A particle in a wavy disc with the harmonics 3, 4 and 6

A hard wall follows (0.6ρ cos t, ρ sin t), with ρ = 1 + 0.1 cos 3t + 0.05 cos 4t + 0.05 cos 6t. Bound the lowest eigenvalue λ of the continuum −∇² inside.

Bounds, including those on the sums u and v, are rounded outwards (lower ones down, upper ones up). Percentages come from the printed bounds.

The area is 0.6045π, so Faber–Krahn gives λ ≥ 9.566. In polar coordinates, these two sums solve −∇²ψ = k²ψ exactly, for k = 3.25 and 3.43:

u = J₀(3.25r) + 0.15 J₁(3.25r) cos θ − 0.49 J₂(3.25r) cos 2θ + 0.46 J₃(3.25r) cos 3θ + 1.7 J₄(3.25r) cos 4θ + 0.11 J₅(3.25r) cos 5θ + 9.9 J₆(3.25r) cos 6θ
v = J₀(3.43r) + 0.09 J₁(3.43r) cos θ − 0.48 J₂(3.43r) cos 2θ + 0.31 J₃(3.43r) cos 3θ + 1.4 J₄(3.43r) cos 4θ + 0.41 J₅(3.43r) cos 5θ + 6.2 J₆(3.43r) cos 6θ

Along the part of the wall that symmetry doesn't repeat, with each term rounded to three decimals and left out if that gives zero:

t | r, θ | u on the wall | v on the wall
0° | 0.720, 0.0° | 0.034 + 0.080 − 0.206 + 0.086 + 0.100 + 0.002 + 0.029 = 0.125 | −0.033 + 0.045 − 0.212 + 0.065 + 0.099 + 0.008 + 0.024 = −0.004
15° | 0.695, 24.1° | 0.077 + 0.075 − 0.133 + 0.024 − 0.010 − 0.001 − 0.019 = 0.013 | 0.010 + 0.043 − 0.137 + 0.019 − 0.010 − 0.003 − 0.016 = −0.094
30° | 0.667, 43.9° | 0.128 + 0.061 − 0.007 − 0.048 − 0.077 − 0.001 − 0.002 = 0.054 | 0.062 + 0.035 − 0.008 − 0.037 − 0.076 − 0.004 − 0.002 = −0.030
45° | 0.725, 59.0° | 0.025 + 0.041 + 0.098 − 0.087 − 0.057 + 0.001 + 0.030 = 0.051 | −0.042 + 0.023 + 0.100 − 0.066 − 0.057 + 0.003 + 0.025 = −0.014
60° | 0.848, 70.9° | −0.166 + 0.021 + 0.183 − 0.102 + 0.040 + 0.003 + 0.030 = 0.009 | −0.227 + 0.011 + 0.182 − 0.076 + 0.039 + 0.015 + 0.025 = −0.031
75° | 0.934, 80.9° | −0.271 + 0.008 + 0.226 − 0.067 + 0.187 + 0.004 − 0.069 = 0.018 | −0.321 + 0.004 + 0.220 − 0.049 + 0.180 + 0.017 − 0.057 = −0.006
90° | 1.000, 90.0° | −0.333 + 0.236 + 0.284 − 0.172 = 0.015 | −0.369 + 0.224 + 0.271 − 0.142 = −0.016
105° | 1.072, 99.1° | −0.378 − 0.003 + 0.214 + 0.081 + 0.276 − 0.006 − 0.142 = 0.042 | −0.398 − 0.001 + 0.197 + 0.058 + 0.261 − 0.028 − 0.116 = −0.027
120° | 1.031, 109.1° | −0.355 − 0.010 + 0.183 + 0.142 + 0.073 − 0.007 + 0.084 = 0.110 | −0.385 − 0.004 + 0.171 + 0.102 + 0.069 − 0.034 + 0.069 = −0.012
135° | 0.842, 121.0° | −0.158 − 0.033 + 0.109 + 0.120 − 0.094 − 0.001 + 0.068 = 0.011 | −0.219 − 0.018 + 0.109 + 0.089 − 0.092 − 0.006 + 0.057 = −0.080
150° | 0.667, 136.1° | 0.128 − 0.061 − 0.007 + 0.048 − 0.077 + 0.001 − 0.002 = 0.030 | 0.062 − 0.035 − 0.008 + 0.037 − 0.076 + 0.004 − 0.002 = −0.018
165° | 0.606, 155.9° | 0.242 − 0.079 − 0.113 − 0.017 − 0.006 − 0.009 = 0.018 | 0.179 − 0.047 − 0.118 − 0.013 − 0.006 + 0.002 − 0.008 = −0.011
180° | 0.600, 180.0° | 0.253 − 0.087 − 0.167 − 0.056 + 0.053 − 0.001 + 0.010 = 0.005 | 0.191 − 0.052 − 0.175 − 0.043 + 0.053 − 0.003 + 0.009 = −0.020

A fine grid with a bound on the second derivative proves u ≥ 0.0041 and v ≤ −0.0024 on the whole wall. As v(0) = 1, a nodal domain of v lies inside, so λ ≤ 3.43² = 11.7649. If u were negative somewhere inside, that nodal domain would have the level 3.25², and so by Faber–Krahn an area of at least 0.5475π. For r ≤ 0.25, |Jₘ(x)| ≤ (x/2)ᵐ/m! gives u ≥ J₀(0.8125) − 0.109 > 0. The remaining area 0.542π is too small. So u is positive, and by Barta λ ≥ 3.25² = 10.5625. Linear programs for the coefficients, which must leave a margin for the gaps in the grid, give:

highest order | lower | upper | gap/upper | time
0 | 4.9 | 16.1 | 70% | 0.2 s
1 | 5.4 | 14.2 | 62% | 0.5 s
2 | 8.6 | 13.5 | 36% | 0.4 s
4 | 10.3 | 12.1 | 15% | 0.4 s
7 | 10.76 | 11.56 | 6.9% | 0.7 s
11 | 10.99 | 11.35 | 3.2% | 1.1 s
17 | 11.08 | 11.25 | 1.5% | 1.6 s

The best lower bound, 11.08, beats Faber–Krahn by 16%.